Width of the first band of the optical superlattice 6 cos 2x − 8 cos 4x − 12 cos 6x

An atom on the infinite line has H = −d²/dx² + V with V = 6 cos 2x − 8 cos 4x − 12 cos 6x, of period π, in recoil units. Bound the width of band 1, counting the lowest as 1.

Bounds are rounded outwards (lower ones down, upper ones up). Percentages, and bounds on the width for this V, come from the printed numbers.

V is even, so by Floquet theory gap n lies between the levels aₙ and bₙ that grow out of cos nx and sin nx. Band 1 runs from a₀ to min(a₁, b₁), and bounding all three as below shows that these are a₀ and b₁. Subdividing the period proves V ≥ v = −14.1, against −26 from the amplitudes alone.

a₀ is the lowest level among 1, cos 2x, cos 4x, …, where
V × 1 = 6 cos 2x − 8 cos 4x − 12 cos 6x
V cos 2x = 3 − 4 cos 2x − 3 cos 4x − 4 cos 6x − 6 cos 8x
V cos 4x = −4 − 3 cos 2x + 3 cos 6x − 4 cos 8x − 6 cos 10x
V cos 6x = −6 − 4 cos 2x + 3 cos 4x + 3 cos 8x − 4 cos 10x − 6 cos 12x
V cos 8x = −6 cos 2x − 4 cos 4x + 3 cos 6x + 3 cos 10x − 4 cos 12x − 6 cos 14x
Twice the mean of f(H − E)g, for f and g up to cos 8x, is the matrix

  [−2E, 6, −8, −12, 0]
  [6, −E, −3, −4, −6]
  [−8, −3, 16 − E, 3, −4]
  [−12, −4, 3, 36 − E, 3]
  [0, −6, −4, 3, 64 − E]

At E = −4.994 its pivots in Gaussian elimination (exact in sign) are 9.99, 1.39, 12.2, 9.67 and −0.265. As one is negative, min–max gives a₀ < −4.994. On the omitted waves H − E ≥ q² + v − E, where q ≥ 10 is the wave number. So the Schur complement is at least the matrix minus Σ uuᵀ/(q² + v − E), with u each wave's column of couplings. For the lower bound take E = −5.013:

omitted | u | denominator
cos 10x | (0, 0, −6, −4, 3) | 100 − 14.1 + 5.013 = 90.913
cos 12x | (0, 0, 0, −6, −4) | 144 − 14.1 + 5.013 = 134.913
cos 14x | (0, 0, 0, 0, −6) | 196 − 14.1 + 5.013 = 186.913

The entries that change are
(3, 3): 21.013 − 36/90.913 ≈ 20.6170
(3, 4): 3 − 24/90.913 ≈ 2.7360
(3, 5): −4 + 18/90.913 ≈ −3.8020
(4, 4): 41.013 − 16/90.913 − 36/134.913 ≈ 40.5702
(4, 5): 3 + 12/90.913 − 24/134.913 ≈ 2.9541
(5, 5): 69.013 − 9/90.913 − 16/134.913 − 36/186.913 ≈ 68.6028

The pivots become 10.0, 1.42, 12.0, 9.29 and 0.139. As none is negative, a₀ ≥ −5.013.

b₁ is the lowest level among sin x, sin 3x, sin 5x, …, where
V sin x = −3 sin x + 7 sin 3x + 2 sin 5x − 6 sin 7x
V sin 3x = 7 sin x + 6 sin 3x + 3 sin 5x − 4 sin 7x − 6 sin 9x
V sin 5x = 2 sin x + 3 sin 3x + 3 sin 7x − 4 sin 9x − 6 sin 11x
V sin 7x = −6 sin x − 4 sin 3x + 3 sin 5x + 3 sin 9x − 4 sin 11x − 6 sin 13x
V sin 9x = −6 sin 3x − 4 sin 5x + 3 sin 7x + 3 sin 11x − 4 sin 13x − 6 sin 15x
Up to sin 9x the matrix is

  [−2 − E, 7, 2, −6, 0]
  [7, 15 − E, 3, −4, −6]
  [2, 3, 25 − E, 3, −4]
  [−6, −4, 3, 49 − E, 3]
  [0, −6, −4, 3, 81 − E]

At E = −4.973 its pivots are 2.97, 3.49, 27.8, 7.31 and −0.934. As one is negative, b₁ < −4.973. For the lower bound take E = −4.976:

omitted | u | denominator
sin 11x | (0, 0, −6, −4, 3) | 121 − 14.1 + 4.976 = 111.876
sin 13x | (0, 0, 0, −6, −4) | 169 − 14.1 + 4.976 = 159.876
sin 15x | (0, 0, 0, 0, −6) | 225 − 14.1 + 4.976 = 215.876

The entries that change are
(3, 3): 29.976 − 36/111.876 ≈ 29.6542
(3, 4): 3 − 24/111.876 ≈ 2.7855
(3, 5): −4 + 18/111.876 ≈ −3.8391
(4, 4): 53.976 − 16/111.876 − 36/159.876 ≈ 53.6078
(4, 5): 3 + 12/111.876 − 24/159.876 ≈ 2.9571
(5, 5): 85.976 − 9/111.876 − 16/159.876 − 36/215.876 ≈ 85.6287

The pivots become 2.98, 3.51, 27.5, 7.38 and 1.27. As none is negative, b₁ ≥ −4.976.

So 0.018 ≤ b₁ − a₀ ≤ 0.04. With other numbers of waves in each sector:

waves | a₀ | b₁ | uncertainty/width | time
1 | [−13, 1] | [−11.2, −1.9] | 6.6×10⁴% | 5 ms
2 | [−6.6, −4.2] | [−5.10, −4.51] | 8529% | 3 ms
3 | [−5.24, −4.46] | [−5.11, −4.53] | 3879% | 7 ms
4 | [−5.06, −4.84] | [−4.988, −4.912] | 844% | 2 ms
5 | [−5.013, −4.994] | [−4.9751, −4.9736] | 58% | 3 ms
6 | [−5.0101, −5.0085] | [−4.9751, −4.9738] | 8.3% | 2 ms
7 | [−5.01002, −5.00963] | [−4.97494, −4.97481] | 1.5% | 3 ms
8 | [−5.009991, −5.009961] | [−4.9749324, −4.9749306] | 0.091% | 3 ms
9 | [−5.00998865, −5.00998820] | [−4.97493227, −4.97493189] | 0.0024% | 2 ms
10 | [−5.00998864, −5.00998851] | [−4.97493226, −4.97493221] | 0.00051% | 3 ms

The width therefore lies in [0.03505625, 0.03505643], about 3.5% of the free value 1 − 0.

A band's Wannier function is centred on x = 0 if its two edges have the same parity, and on π/2 otherwise (Kohn, Zak). Certified with up to 24 waves, and rounded outwards:

band | bottom | top | centre
1 | a₀ ≥ −5.010 | b₁ ≤ −4.974 | π/2
2 | a₁ ≥ −0.515 | a₂ ≤ −0.029 | 0
3 | b₂ ≥ 1.251 | a₃ ≤ 1.870 | π/2

Changing one amplitude:

amplitude of cos 6x | width of band 1
12 | [0.000974, 0.000975]
0 | [0.00726, 0.00727]
−6 | [0.0175, 0.0176]
−12 | [0.0350, 0.0351]
−24 | [0.0802, 0.0803]
−36 | [0.197, 0.198]